The vorticity at which a superconducting disc nucleates in a non-uniform field

The linearized Ginzburg–Landau operator H = (−i∇ − A)² − 6r² acts on the continuum disc r < 1, with ∂ψ/∂r = 0 at r = 1. The field is B = 14 − 16r², so A_φ = 7r − 4r³. Which angular factor e^(imφ) has the lowest level E, and what is E?

Bounds are rounded outwards (lower ones down, upper ones up). Gaps come from the printed numbers.

The enclosed flux is Φ = 7r² − 4r⁴ quanta, and sector m has the potential (m − Φ)²/r² − 6r². Since 0 ≤ Φ ≤ 3.0625, any m < 0 or m > 4 has a higher potential everywhere than the nearer of those two, and can't be lowest. Put x = r² and write the radial function as r^|m| f(x). For f > 0 obeying the boundary conditions, a sector's lowest level lies within the range of Hf/f (Barta). When its numerator and denominator are expanded in x^j(1 − x)^(n − j), with n the larger degree, Hf/f is a weighted mean of the ratios of their coefficients. Numerical solutions suggest separating the sectors at −0.6.

m = 2: Hf = −4x f″ − 12f′ − (28 − 59x + 56x² − 16x³)f, with f′(1) = −f(1).
  f = 33 − 75x + 124x² − 151x³ + 133x⁴ − 81x⁵ + 30x⁶ − 5x⁷, f′ = −75 + 248x − 453x² + 532x³ − 405x⁴ + 180x⁵ − 35x⁶,
  Hf/f = (−24 + 79x − 685x² + 3504x³ − 9437x⁴ + 14795x⁵ − 14223x⁶ + 8574x⁷ − 3271x⁸ + 760x⁹ − 80x¹⁰)/(33 − 75x + 124x² − 151x³ + 133x⁴ − 81x⁵ + 30x⁶ − 5x⁷).
The ratios are −24/33 ≈ −0.73, −161/255 ≈ −0.63, −1054/934 ≈ −1.13, −2012/2101 ≈ −0.96, −2493/3178 ≈ −0.78, −2697/3356 ≈ −0.80, −2199/2495 ≈ −0.88, −1072/1284 ≈ −0.83, −324/436 ≈ −0.74, −80/88 ≈ −0.91, −8/8 ≈ −1.00, all below −0.6.

m = 0: Hf = −4x f″ − 4f′ + (43x − 56x² + 16x³)f, with f′(1) = 0.
  f = 1, f′ = 0,
  Hf/f = 43x − 56x² + 16x³.
The ratios are 0/1 ≈ 0.00, 43/3 ≈ 14.33, 30/3 ≈ 10.00, 3/1 ≈ 3.00, all above −0.6.

m = 1: Hf = −4x f″ − 8f′ − (14 − 51x + 56x² − 16x³)f, with f′(1) = −½f(1).
  f = 5 − 9x + 12x² − 8x³ + 2x⁴, f′ = −9 + 24x − 24x² + 8x³,
  Hf/f = (2 + 93x − 523x² + 1148x³ − 1252x⁴ + 742x⁵ − 240x⁶ + 32x⁷)/(5 − 9x + 12x² − 8x³ + 2x⁴).
The ratios are 2/5 ≈ 0.40, 107/26 ≈ 4.12, 77/63 ≈ 1.22, −2/92 ≈ −0.02, 40/85 ≈ 0.47, 81/48 ≈ 1.69, 37/15 ≈ 2.47, 2/2 ≈ 1.00, all above −0.6.

m = 3: Hf = −4x f″ − 16f′ − (42 − 67x + 56x² − 16x³)f, with f′(1) = −(3/2)f(1).
  f = 79 − 205x + 342x² − 432x³ + 423x⁴ − 315x⁵ + 166x⁶ − 54x⁷ + 8x⁸, f′ = −205 + 684x − 1296x² + 1692x³ − 1575x⁴ + 996x⁵ − 378x⁶ + 64x⁷,
  Hf/f = (−38 + 223x − 1419x² + 6426x³ − 18742x⁴ + 35379x⁵ − 43557x⁶ + 34982x⁷ − 18290x⁸ + 6216x⁹ − 1312x¹⁰ + 128x¹¹)/(79 − 205x + 342x² − 432x³ + 423x⁴ − 315x⁵ + 166x⁶ − 54x⁷ + 8x⁸).
The ratios are −38/79 ≈ −0.48, −195/664 ≈ −0.29, −1279/2637 ≈ −0.49, −2580/6456 ≈ −0.40, −4198/10749 ≈ −0.39, −5809/12726 ≈ −0.46, −5163/10897 ≈ −0.47, −2772/6728 ≈ −0.41, −1172/2928 ≈ −0.40, −440/854 ≈ −0.52, −78/150 ≈ −0.52, −4/12 ≈ −0.33, all above −0.6.

m = 4: Hf = −4x f″ − 20f′ − (56 − 75x + 56x² − 16x³)f, with f′(1) = −2f(1).
  f = 10 − 28x + 42x² − 38x³ + 19x⁴ − 4x⁵, f′ = −28 + 84x − 114x² + 76x³ − 20x⁴,
  Hf/f = (302x − 1820x² + 4574x³ − 5994x⁴ + 4449x⁵ − 1972x⁶ + 528x⁷ − 64x⁸)/(10 − 28x + 42x² − 38x³ + 19x⁴ − 4x⁵).
The ratios are 0/10 ≈ 0.00, 302/52 ≈ 5.81, 294/126 ≈ 2.33, −4/186 ≈ −0.02, 146/179 ≈ 0.82, 383/112 ≈ 3.42, 193/44 ≈ 4.39, 19/10 ≈ 1.90, 3/1 ≈ 3.00, all above −0.6.

So the ground state has m = 2. Polynomials fitted to flatten Hf/f about the numerical energies, checked exactly, for it and for m = 3, which lies about 0.432 higher:
degree | E ≥ | E ≤ | m = 3 level ≥ | ≤ | E's gap/splitting | seconds
3 | −5.9 | 2.1 | −9 | 5 | 19 | 0.01
4 | −2.2 | 0.1 | −2.6 | 1.2 | 5.3 | 0.01
6 | −0.94 | −0.80 | −0.54 | −0.34 | 0.32 | 0.02
8 | −0.8704 | −0.8661 | −0.4393 | −0.4325 | 0.010 | 0.02
11 | −0.868202 | −0.868186 | −0.435851 | −0.435826 | 3.7e-5 | 0.03
15 | −0.8681940975 | −0.8681940936 | −0.4358381052 | −0.4358380991 | 9.0e-9 | 0.06

The candidate sectors' lowest levels are about 6.632 (m = 0), 1.424 (m = 1), −0.868 (m = 2), −0.436 (m = 3) and 2.566 (m = 4).

The lowest sector as B is scaled:
factor | m | lower | upper
0.3 | 0 | −2.2495 | −2.2494
0.55 | 1 | −1.9735 | −1.9734
0.85 | 2 | −1.3180 | −1.3179
1 | 2 | −0.8682 | −0.8681
1.1 | 3 | −0.6272 | −0.6271